Li₃Be¹²⁺ as a chain with a short middle bond: a lower bound from the local energy of a combination of Slater functions

An electron moves around these fixed nuclei, with positions (x, y, z) in bohr:
  1: charge 4 at (0, 0, −0.429)
  2: charge 3 at (0, 0, −0.013)
  3: charge 3 at (0, 0, 0.307)
  4: charge 3 at (0, 0, 0.723)
E is the ground-state energy. In atomic units, without the constant repulsion between the nuclei, H = −∇²/2 + V, where V is the sum over the nuclei of −(charge)/(distance from the nucleus). Write Δ for ∇².
A variational calculation with many Gaussians gives E ≈ −26.26 (computed). The task is to prove a lower bound without a basis set.

Terms that are alike share a coefficient, and are written as sums:
  Σ is over all the nuclei
  Σ_A is over nucleus 1
  Σ_B is over nucleus 2
  Σ_C is over nucleus 3
  Σ_D is over nucleus 4
  Σ_K is over the pair (2, 3), 0.32 apart
  Σ_L is over the pair (1, 2), 0.42 apart
  Σ_M is over the pair (3, 4), 0.42 apart
Inside a sum, a is the electron's distance from the first nucleus and b from the second. So |∇a| = 1 and Δa = 2/a, and c = ∇a·∇b is the cosine of the angle between the directions to the two nuclei. Also r² = x² + y² + z².

For a positive function P, which may have cusps but no kink across a surface, the local energy of φ = P is
  W = Hφ/φ = V − ΔP/(2P).
For any state ψ, integration by parts gives ⟨ψ|H − W|ψ⟩ = ∫|∇ψ − ψ∇φ/φ|²/2 ≥ 0, so E ≥ inf W (Barta's inequality). If P is a linear combination of fixed functions, W ≥ a given bound is one linear constraint on the coefficients for each point, so the best bound comes from linear programs, and needs no integrals. Only a few constraints are active. Adding a multiple of f to P changes W at the rate ((V − W)f − Δf/2)/P. The sum of these rates, weighted by the active constraints' Lagrange multipliers, is the rate at which the best bound starts to change, so it gives the coefficient's sign. The exception is an f that outgrows P far away, as a negative coefficient would then make P negative. Limits are for ε → 0⁺. Where W diverges, the constraint is that its leading coefficient is not negative, and the rates are those of that coefficient. The rates use the printed coefficients. Multipliers and optimized values are only computed. The multipliers add up to 1, apart from those where W diverges, and negligible ones are left out. “Proved” means that P > 0 and W ≥ the bound were verified for all configurations by interval arithmetic on boxes, with 1/r as a coordinate far away, and with each pole bounded through its coefficient. Proved bounds are rounded down, and the gaps and their percentages come from the bounds and E as printed.

Far away, W tends to −k²/2 if P falls off as exp(−kr), so the bound can only approach E if k ≤ √(−2E) ≈ 7.25. Start with equal orbitals on all the nuclei, P = Σ(exp(−7a)). At a nucleus, W has a pole with coefficient 7/P minus the charge. For one nucleus of each kind:
  nucleus 1: P ≈ 1.060, coefficient 2.604
  nucleus 2: P ≈ 1.167, coefficient 2.998
  nucleus 3: P ≈ 1.167, coefficient 2.998
  nucleus 4: P ≈ 1.060, coefficient 3.604
No pole is negative, and E ≥ −34.5 is proved, which leaves a gap of 8.2 to the computed E. W is lowest at (0, 0, −0.22), 0.21 from nuclei 1 and 2, which is constraint (1).

Each new term comes from a scan of simple ones, with exponents and constants sized from the variational calculation. Every candidate in turn is added, with all the coefficients roughly optimized, and is set aside if that fails or makes them very large. One of the rest is picked by how close its bound comes to the computed E, with a penalty for a long formula. The other candidates shown are sampled afterwards, favouring those that gain, but leaving out any that beat it or nearly tie. Pairs of the candidates shown are tried too, though some may be skipped. A pair is kept only if it looks clearly better than those tried that include the term picked and have no tiny coefficient. The search also tries dropping a term that it added earlier. These tries are reported only when they are adopted.

Round 1. About 120 candidates are tried for a term βf, including these:
  f = Σ_M(ab exp(−3.5a − 3.5b)), Δf = Σ_M((2a/b + 2b/a − 7a(2 + c) − 7b(2 + c) + 2c + 24.5ab(1 + c)) exp(−3.5a − 3.5b)). It outgrows P far away, so β ≥ 0.
  f = Σ_M((a² − b²) exp(−10a)), Δf = Σ_M((−60a + 20b²/a + 100a² − 100b² + 40bc) exp(−10a)).
  f = Σ_D(exp(−7a)/(1 + a)), Δf = Σ_D((−14/(a(1 + a)) + 49/(1 + a) − 2/(a(1 + a)²) + 14/(1 + a)² + 2/(1 + a)³) exp(−7a)).
  f = Σ_K(exp(−3.5a − 3.5b)/(a + b)), Δf = Σ_K((−7/(a(a + b)) − 7/(b(a + b)) + 24.5(1 + c)/(a + b) − 2/(a(a + b)²) − 2/(b(a + b)²) + 14(1 + c)/(a + b)² + 4(1 + c)/(a + b)³) exp(−3.5a − 3.5b)).
  f = Σ_D(a exp(−7a)), Δf = Σ_D((2/a − 28 + 49a) exp(−7a)). It outgrows P far away, so β ≥ 0.
  f = Σ_B(a exp(−7a)), Δf = Σ_B((2/a − 28 + 49a) exp(−7a)). It outgrows P far away, so β ≥ 0.
  f = Σ_K((a − b) exp(−7a)), Δf = Σ_K((2/a − 2/b − 28 + 14b/a + 49a − 49b + 14c) exp(−7a)).
With all the coefficients optimized again:
  f | rate at (1) | best β | bound
  Σ_M(ab exp(−3.5a − 3.5b)) | −0.048 | no gain (meaning under about 1% of what is left to gain)
  Σ_M((a² − b²) exp(−10a)) | 0.16 | 0.88 | −34.3
  Σ_D(exp(−7a)/(1 + a)) | −0.040 | no gain
  Σ_K(exp(−3.5a − 3.5b)/(a + b)) | −5.6 | −0.023 | −34.3
  Σ_D(a exp(−7a)) | −0.049 | no gain
  Σ_B(a exp(−7a)) | 1.2 | 3.5 | −32.0
  Σ_K((a − b) exp(−7a)) | −1.6 | −0.29 | −34.1
Keep Σ_B(a exp(−7a)), so that P = Σ(exp(−7a)) + β Σ_B(a exp(−7a)).
With β = 3.5, E ≥ −32.1 is proved, which leaves a gap of 5.8.
At the optimum, the active constraints are:
  (1) (0, 0, −0.25), 0.18 from nucleus 1: multiplier 1
  (2) (ε, 0, −0.013), on nucleus 2: the coefficient of 1/ε in W, multiplier 0.43

Round 2. About 110 candidates are tried for a term γf, including these:
  f = r² exp(−7√(0.1 + r²)), Δf = (6 + 49r⁴/(0.1 + r²) + 7r⁴/((0.1 + r²)√(0.1 + r²)) − 49r²/√(0.1 + r²)) exp(−7√(0.1 + r²)). It outgrows P far away, so on its own it needs γ ≥ 0.
  f = Σ_L(b exp(−7a)), Δf = Σ_L((2/b − 14b/a + 49b − 14c) exp(−7a)).
  f = z² exp(−10√(0.1 + r²)), Δf = (2 + 100r²z²/(0.1 + r²) + 10r²z²/((0.1 + r²)√(0.1 + r²)) − 70z²/√(0.1 + r²)) exp(−10√(0.1 + r²)).
  f = Σ_M(b exp(−7a)), Δf = Σ_M((2/b − 14b/a + 49b − 14c) exp(−7a)).
  f = z² exp(−7√(0.3 + r²))/(0.3 + r²), Δf = (2/(0.3 + r²) − 49z²/((0.3 + r²)√(0.3 + r²)) − 14z²/(0.3 + r²)² + 49r²z²/(0.3 + r²)² + 35r²z²/((0.3 + r²)²√(0.3 + r²)) + 8r²z²/(0.3 + r²)³) exp(−7√(0.3 + r²)).
With all the coefficients optimized again:
  f | rates at (1), (2) | weighted sum | best γ | bound
  r² exp(−7√(0.1 + r²)) | −0.065, −0.000047 | −0.065 | no gain
  Σ_L(b exp(−7a)) | −4.6, −0.047 | −4.6 | −0.14 | −31.7
  z² exp(−10√(0.1 + r²)) | 0.060, −0.000018 | 0.060 | 64 | −31.0
  Σ_M(b exp(−7a)) | −0.52, −0.20 | −0.61 | −0.34 | −31.8
  z² exp(−7√(0.3 + r²))/(0.3 + r²) | 0.083, −0.000031 | 0.083 | 21 | −30.9
Some of their pairs, including the one that looked best, as γf + δg:
  f | g | best γ, δ | bound
  r² exp(−7√(0.1 + r²)) | Σ_L(b exp(−7a)) | 2.1, −0.61 | −31.5
  z² exp(−10√(0.1 + r²)) | Σ_M(b exp(−7a)) | 84, −0.38 | −30.1
  z² exp(−10√(0.1 + r²)) | z² exp(−7√(0.3 + r²))/(0.3 + r²) | 25, 26 | −30.6
  Σ_M(b exp(−7a)) | z² exp(−7√(0.3 + r²))/(0.3 + r²) | 0.022, 25 | −30.8
Keep z² exp(−10√(0.1 + r²)) and Σ_M(b exp(−7a)), so that P = Σ(exp(−7a)) + β Σ_B(a exp(−7a)) + γz² exp(−10√(0.1 + r²)) + δ Σ_M(b exp(−7a)).
With δ = −0.38, γ = 80 and β = 3.57, E ≥ −30.2 is proved, which leaves a gap of 3.9.

Round 3. So far k = 7. Try other values in P = Σ(exp(−ka)) + β Σ_B(a exp(−ka)) + γz² exp(−10√(0.1 + r²)) + δ Σ_M(b exp(−ka)), optimizing the coefficients for each:
  k = 5.2: −32.4
  k = 5.7: −31.5
  k = 6.3: −30.9
  k = 6.8: −30.0
  k = 7: −30.1
  k = 7.2: −30.7
Keep k = 6.8, so that P = Σ(exp(−6.8a)) + β Σ_B(a exp(−6.8a)) + γz² exp(−10√(0.1 + r²)) + δ Σ_M(b exp(−6.8a)).
With δ = −0.2, γ = 80 and β = 3.3, E ≥ −30.2 is proved, which leaves a gap of 3.9.

Round 4. About 110 candidates are tried for a term ηf, including these:
  f = Σ_K(exp(−3.4a − 6.8b)), Δf = Σ_K((−6.8/a − 13.6/b + 11.56(5 + 4c)) exp(−3.4a − 6.8b)).
  f = Σ_D(a² exp(−6.8a)), Δf = Σ_D((6 − 40.8a + 46.24a²) exp(−6.8a)). It outgrows P far away, so η ≥ 0.
  f = Σ_C(a² exp(−6.8a)), Δf = Σ_C((6 − 40.8a + 46.24a²) exp(−6.8a)). It outgrows P far away, so η ≥ 0.
  f = Σ_M(exp(−3.4a − 6.8b)), Δf = Σ_M((−6.8/a − 13.6/b + 11.56(5 + 4c)) exp(−3.4a − 6.8b)).
  f = Σ_L(a² exp(−6.8b)), Δf = Σ_L((6 − 13.6a²/b + 46.24a² − 27.2ac) exp(−6.8b)). It outgrows P far away, so η ≥ 0.
  f = Σ_D(exp(−6.8a)/(1 + a)), Δf = Σ_D((−13.6/(a(1 + a)) + 46.24/(1 + a) − 2/(a(1 + a)²) + 13.6/(1 + a)² + 2/(1 + a)³) exp(−6.8a)).
  f = Σ_L((a − b) exp(−6.8a)), Δf = Σ_L((2/a − 13.6(a − b)/a − 2/b + 13.6(c − 1) + 46.24(a − b)) exp(−6.8a)).
With all the coefficients optimized again:
  f | best η | bound
  Σ_K(exp(−3.4a − 6.8b)) | 0.075 | −29.7
  Σ_D(a² exp(−6.8a)) | no gain
  Σ_C(a² exp(−6.8a)) | no gain
  Σ_M(exp(−3.4a − 6.8b)) | no gain
  Σ_L(a² exp(−6.8b)) | 1.2 | −29.3
  Σ_D(exp(−6.8a)/(1 + a)) | −0.71 | −29.8
  Σ_L((a − b) exp(−6.8a)) | −0.48 | −30.0
Keep Σ_L(a² exp(−6.8b)), so that P = Σ(exp(−6.8a)) + β Σ_B(a exp(−6.8a)) + γz² exp(−10√(0.1 + r²)) + δ Σ_M(b exp(−6.8a)) + η Σ_L(a² exp(−6.8b)).
With η = 1, δ = −0.53, γ = 110 and β = 4.05, E ≥ −29.4 is proved, which leaves a gap of 3.1.

Round 5. About 110 candidates are tried for a term ζf, including these:
  f = z exp(−10√(0.1 + r²)), Δf = (100r²z/(0.1 + r²) + 10r²z/((0.1 + r²)√(0.1 + r²)) − 50z/√(0.1 + r²)) exp(−10√(0.1 + r²)).
  f = Σ_L((a − b)² exp(−3.4a − 3.4b)), Δf = Σ_L((4(a − b)/a − 6.8(a − b)²/a − 4(a − b)/b − 6.8(a − b)²/b + 4(1 − c) + 23.12(1 + c)(a − b)²) exp(−3.4a − 3.4b)).
  f = Σ_D(a exp(−20a)), Δf = Σ_D((2/a − 80 + 400a) exp(−20a)).
  f = Σ_K(exp(−6.8a)/(0.3 + b)), Δf = Σ_K((−13.6/(a(0.3 + b)) + 46.24/(0.3 + b) − 2/(b(0.3 + b)²) + 13.6c/(0.3 + b)² + 2/(0.3 + b)³) exp(−6.8a)).
  f = Σ_C(exp(−6.8a)/(1 + a)), Δf = Σ_C((−13.6/(a(1 + a)) + 46.24/(1 + a) − 2/(a(1 + a)²) + 13.6/(1 + a)² + 2/(1 + a)³) exp(−6.8a)).
  f = z exp(−10√(0.3 + r²)), Δf = (100r²z/(0.3 + r²) + 10r²z/((0.3 + r²)√(0.3 + r²)) − 50z/√(0.3 + r²)) exp(−10√(0.3 + r²)).
With all the coefficients optimized again:
  f | best ζ | bound
  z exp(−10√(0.1 + r²)) | no gain
  Σ_L((a − b)² exp(−3.4a − 3.4b)) | no gain
  Σ_D(a exp(−20a)) | −8.2 | −28.70
  Σ_K(exp(−6.8a)/(0.3 + b)) | 0.11 | −29.21
  Σ_C(exp(−6.8a)/(1 + a)) | no gain
  z exp(−10√(0.3 + r²)) | 78 | −29.20
Keep Σ_D(a exp(−20a)), so that P = Σ(exp(−6.8a)) + β Σ_B(a exp(−6.8a)) + γz² exp(−10√(0.1 + r²)) + δ Σ_M(b exp(−6.8a)) + η Σ_L(a² exp(−6.8b)) + ζ Σ_D(a exp(−20a)).
With ζ = −8, η = 1, δ = −0.3, γ = 90 and β = 3.99, E ≥ −28.8 is proved, which leaves a gap of 2.5.

Round 6. About 110 candidates are tried for a term κf, including these:
  f = Σ_K(exp(−3.4a − 3.4b)/(a + b)), Δf = Σ_K((−6.8/(a(a + b)) − 6.8/(b(a + b)) + 23.12(1 + c)/(a + b) − 2/(a(a + b)²) − 2/(b(a + b)²) + 13.6(1 + c)/(a + b)² + 4(1 + c)/(a + b)³) exp(−3.4a − 3.4b)).
  f = Σ_K((b − a) exp(−6.8b)), Δf = Σ_K((−2/a + 2/b − 13.6(b − a)/b + 13.6(c − 1) + 46.24(b − a)) exp(−6.8b)).
  f = Σ_K(b exp(−6.8a)), Δf = Σ_K((2/b − 13.6b/a + 46.24b − 13.6c) exp(−6.8a)).
  f = Σ_D(exp(−6.8a)), Δf = Σ_D((46.24 − 13.6/a) exp(−6.8a)).
With all the coefficients optimized again:
  f | best κ | bound
  Σ_K(exp(−3.4a − 3.4b)/(a + b)) | 0.047 | −28.58
  Σ_K((b − a) exp(−6.8b)) | 0.50 | −28.53
  Σ_K(b exp(−6.8a)) | 0.11 | −28.67
  Σ_D(exp(−6.8a)) | −0.24 | −28.65
Keep Σ_K((b − a) exp(−6.8b)), so that P = Σ(exp(−6.8a)) + β Σ_B(a exp(−6.8a)) + γz² exp(−10√(0.1 + r²)) + δ Σ_M(b exp(−6.8a)) + η Σ_L(a² exp(−6.8b)) + ζ Σ_D(a exp(−20a)) + κ Σ_K((b − a) exp(−6.8b)).
With κ = 0.5, ζ = −8.8, η = 0.9, δ = −0.57, γ = 90 and β = 3.96, E ≥ −28.6 is proved, which leaves a gap of 2.3.
At the optimum, the active constraints are:
  (1) (0.27, 0, 0), 0.27 from nucleus 2: multiplier 0.432
  (2) (0, 0, −0.27), 0.16 from nucleus 1: multiplier 0.29
  (3) (0.23, 0, 0.46), 0.28 from nucleus 3: multiplier 0.23
  (4) (0, 0, 0.23), 0.077 from nucleus 3: multiplier 0.04
  (5) (0, 0, 0.64), 0.083 from nucleus 4: multiplier 0.008
  (6) (ε, 0, −0.013), on nucleus 2: the coefficient of 1/ε in W, multiplier 0.52

Round 7. About 110 candidates are tried for a term νf, including these:
  f = Σ_A(a³ exp(−6.8a)), Δf = Σ_A((12a − 54.4a² + 46.24a³) exp(−6.8a)). It outgrows P far away, so on its own it needs ν ≥ 0.
  f = Σ_K(a exp(−6.8b)), Δf = Σ_K((2/a − 13.6a/b + 46.24a − 13.6c) exp(−6.8b)).
  f = Σ_D(exp(−6.8a)/(1 + a)).
  f = Σ_L(b exp(−6.8a)), Δf = Σ_L((2/b − 13.6b/a + 46.24b − 13.6c) exp(−6.8a)).
With all the coefficients optimized again:
  f | rates at (1), (2), (3), (4), (5), (6) | weighted sum | best ν | bound
  Σ_A(a³ exp(−6.8a)) | 0.052, −0.18, −0.0069, −0.10, −0.040, −0.0099 | −0.041 | no gain
  Σ_K(a exp(−6.8b)) | −0.23, −0.10, 1.9, −2.2, −2.2, −0.087 | 0.16 | no gain
  Σ_D(exp(−6.8a)/(1 + a)) | −0.13, −0.026, −1.6, −1.2, 33, −0.0090 | −0.22 | −0.78 | −28.40
  Σ_L(b exp(−6.8a)) | −0.21, −4.1, −0.022, −0.10, −0.026, −0.045 | −1.3 | −0.44 | −28.45
Some of their pairs, including the one that looked best, as νf + τg:
  f | g | best ν, τ | bound
  Σ_K(a exp(−6.8b)) | Σ_D(exp(−6.8a)/(1 + a)) | −0.077, −0.77 | −28.38
  Σ_A(a³ exp(−6.8a)) | Σ_L(b exp(−6.8a)) | 0.59, −0.55 | −28.44
  Σ_D(exp(−6.8a)/(1 + a)) | Σ_L(b exp(−6.8a)) | −0.72, −0.39 | −28.27
  Σ_K(a exp(−6.8b)) | Σ_L(b exp(−6.8a)) | 0.82, −0.35 | −27.93
Keep Σ_K(a exp(−6.8b)) and Σ_L(b exp(−6.8a)), so that P = Σ(exp(−6.8a)) + β Σ_B(a exp(−6.8a)) + γz² exp(−10√(0.1 + r²)) + δ Σ_M(b exp(−6.8a)) + η Σ_L(a² exp(−6.8b)) + ζ Σ_D(a exp(−20a)) + κ Σ_K((b − a) exp(−6.8b)) + ν Σ_K(a exp(−6.8b)) + τ Σ_L(b exp(−6.8a)).
With τ = −0.35, ν = 0.8, κ = 1.3, ζ = −8, η = 0.5, δ = −0.4, γ = 63 and β = 3.62, E ≥ −28 is proved, which leaves a gap of 1.7.

In all, P = Σ(exp(−6.8a)) + 3.62 Σ_B(a exp(−6.8a)) + 63z² exp(−10√(0.1 + r²)) − 0.4 Σ_M(b exp(−6.8a)) + 0.5 Σ_L(a² exp(−6.8b)) − 8 Σ_D(a exp(−20a)) + 1.3 Σ_K((b − a) exp(−6.8b)) + 0.8 Σ_K(a exp(−6.8b)) − 0.35 Σ_L(b exp(−6.8a))
gives E ≥ −28. The gap is 6.6% of the binding energy, −E.